Lattice gas on the layered tetragonal lattice, with V₁, V₂ and W

The infinite layered tetragonal lattice consists of the integer points (x, y, z), with metric R² = 2x² + 2y² + 3z². Each site has an occupation n = 0 or 1, and H = Σ V nᵢnⱼ + Σ W nᵢnⱼnₖ, counting each pair once, with couplings labelled by symmetry class. W acts on every image of the right triangle (0,0,0), (1,0,0), (0,1,0) (4 per site).

class | R² | example | pairs per site
1 | 2 | (0,0,0) to (1,0,0) | 2
2 | 3 | (0,0,0) to (0,0,1) | 1

Bound the least energy per site E₀ at each density θ from 0 to 1, for (V₁, V₂, W) = (5, 1, 2), (4, −2, 1), (6, 3, −1), (−4, 2, −1) and (6, −3, −1).

With spatial averages θ = ⟨n⟩, P = ⟨nᵢnⱼ⟩ and T = ⟨nᵢnⱼnₖ⟩, the energy per site is E = 2V₁P₁ + V₂P₂ + 4WT. An inequality that holds in every state of a small cluster can be averaged over all the cluster's symmetry images. That makes it a linear constraint on these moments in any configuration, periodic or not. Below, a, b, c, … are the values on a cluster's sites, in order, and brackets give the classes of their pairs. Coexisting domains of two structures attain the chord between their points (θ, E). Kanamori's method proves a chord to be E₀ by writing E minus the chord as a sum of nonnegative terms.

For (5, 1, 2), E = 10P₁ + P₂ + 8T. A search of periodic cells suggests these structures, with moments (θ, P₁, P₂, T):
I: the empty lattice; (0, 0, 0, 0); E = 0
II: particles only where x + y + z ≡ 0 mod 2 (2-site cell, space group I4/mmm); (1/2, 0, 0, 0); E = 0
III: vacancies only at (0,0,0), with periods (1,1,1), (1,−1,1), (−1,1,1) (4-site cell, space group I4/mmm); (3/4, 1/2, 1/2, 1/4); E = 15/2
IV: the full lattice; (1, 1, 1, 1); E = 19

Chord I–II is exact, as E = 10P₁ + P₂ + 8T ≥ 0.
On the pair a (0,0,0), b (0,0,1) [in class 2], L₁ = ⟨(1−a)(1−b)⟩ = 1 − 2θ + P₂ ≥ 0.
On (0,0,0), (1,0,0) [in class 1], L₂ = ⟨(1−a)(1−b)⟩ = 1 − 2θ + P₁ ≥ 0.
On the square a (0,0,0), b (1,0,0), c (0,1,0), d (1,1,0), add these lines, whose means follow the arrows:
  −(a + b + c + d) → −4θ
  abc + abd + acd + bcd → 4T
Over 2⁴ states the least sum is −2, so L₃ = 1 − 2θ + 2T ≥ 0.
Chord II–III is exact, as E − (30θ − 15) = L₁ + 10L₂ + 4L₃ ≥ 0.
On (0,0,0), (1,0,0), (0,1,0) [ab, ac in class 1; abc in T], L₄ = ⟨a(1−b)(1−c)⟩ = θ − 2P₁ + T ≥ 0.
Chord III–IV is exact, as E − (46θ − 27) = L₁ + 26L₂ + 8L₄ ≥ 0.

So at chemical potential μ the ground state has θ = 1/2 for 0 < μ < 30 and θ = 3/4 for 30 < μ < 46. A linear program at fixed θ also bounds E₀, starting from the range that the one-site moment leaves each term alone (Fréchet's inequalities). At the θ of II and III these already give E₀ ≥ 0 and 15/2, which they attain. The L add nothing there.

For (4, −2, 1), E = 8P₁ − 2P₂ + 4T. The candidates are:
I: θ = 0, E = 0
V: particles only where x + y ≡ 0 mod 2 (2-site cell, space group P4/mmm); (1/2, 0, 1/2, 0); E = −1
VI: vacancies only at (0,0,0), with periods (0,0,1), (2,0,0), (0,2,0) (4-site cell, space group P4/mmm); (3/4, 1/2, 3/4, 1/4); E = 7/2
IV: θ = 1, E = 10

On the sites of L₁, L₅ = ⟨b(1−a)⟩ = θ − P₂ ≥ 0.
Chord I–V is exact, as E + 2θ = 2L₅ + 8P₁ + 4T ≥ 0.
Chord V–VI is exact, as E − (18θ − 10) = 8L₂ + 2L₃ + 2L₅ ≥ 0.
Chord VI–IV is exact, as E − (26θ − 16) = 16L₂ + 4L₄ + 2L₅ ≥ 0.
So θ = 1/2 for −2 < μ < 18 and θ = 3/4 for 18 < μ < 26.

For (6, 3, −1), E = 12P₁ + 3P₂ − 4T. The candidates are:
I: θ = 0, E = 0
II: θ = 1/2, E = 0
IV: θ = 1, E = 11

On the sites of L₄, ⟨ab(1−c) + ac(1−b)⟩ = 2P₁ − 2T, so L₆ = P₁ − T ≥ 0.
Chord I–II is exact, as E = 4L₆ + 8P₁ + 3P₂ ≥ 0.
Chord II–IV is exact, as E − (22θ − 11) = 3L₁ + 8L₂ + 4L₆ ≥ 0.
So θ = 1/2 for 0 < μ < 22. At θ = 1/2 the linear program's bound, with Fréchet's inequalities always kept, drops from 0 to −2 without L₆. No other single L matters there.

For (−4, 2, −1), E = −8P₁ + 2P₂ − 4T. The candidates are:
I: θ = 0, E = 0
VII: particles only where z ≡ 0 mod 2 (2-site cell, space group P4/mmm); (1/2, 1/2, 0, 1/2); E = −6
IV: θ = 1, E = −10

Chord I–VII is exact, as E + 12θ = 12L₄ + 16L₆ + 2P₂ ≥ 0.
Chord VII–IV is exact, as E − (−8θ − 2) = 2L₁ + 12L₄ + 16L₆ ≥ 0.
So θ = 1/2 for −12 < μ < −8.

For (6, −3, −1), E = 12P₁ − 3P₂ − 4T. The candidates are:
I: θ = 0, E = 0
V: θ = 1/2, E = −3/2
IV: θ = 1, E = 5

Chord I–V is exact, as E + 3θ = 3L₅ + 4L₆ + 8P₁ ≥ 0.
Chord V–IV is exact, as E − (13θ − 8) = 8L₂ + 3L₅ + 4L₆ ≥ 0.
So θ = 1/2 for −3 < μ < 13. At θ = 1/2 the linear program's bound drops from −3/2 to −7/2 without L₆. No other single L matters there.

The searches whose results were kept took 0.8 s.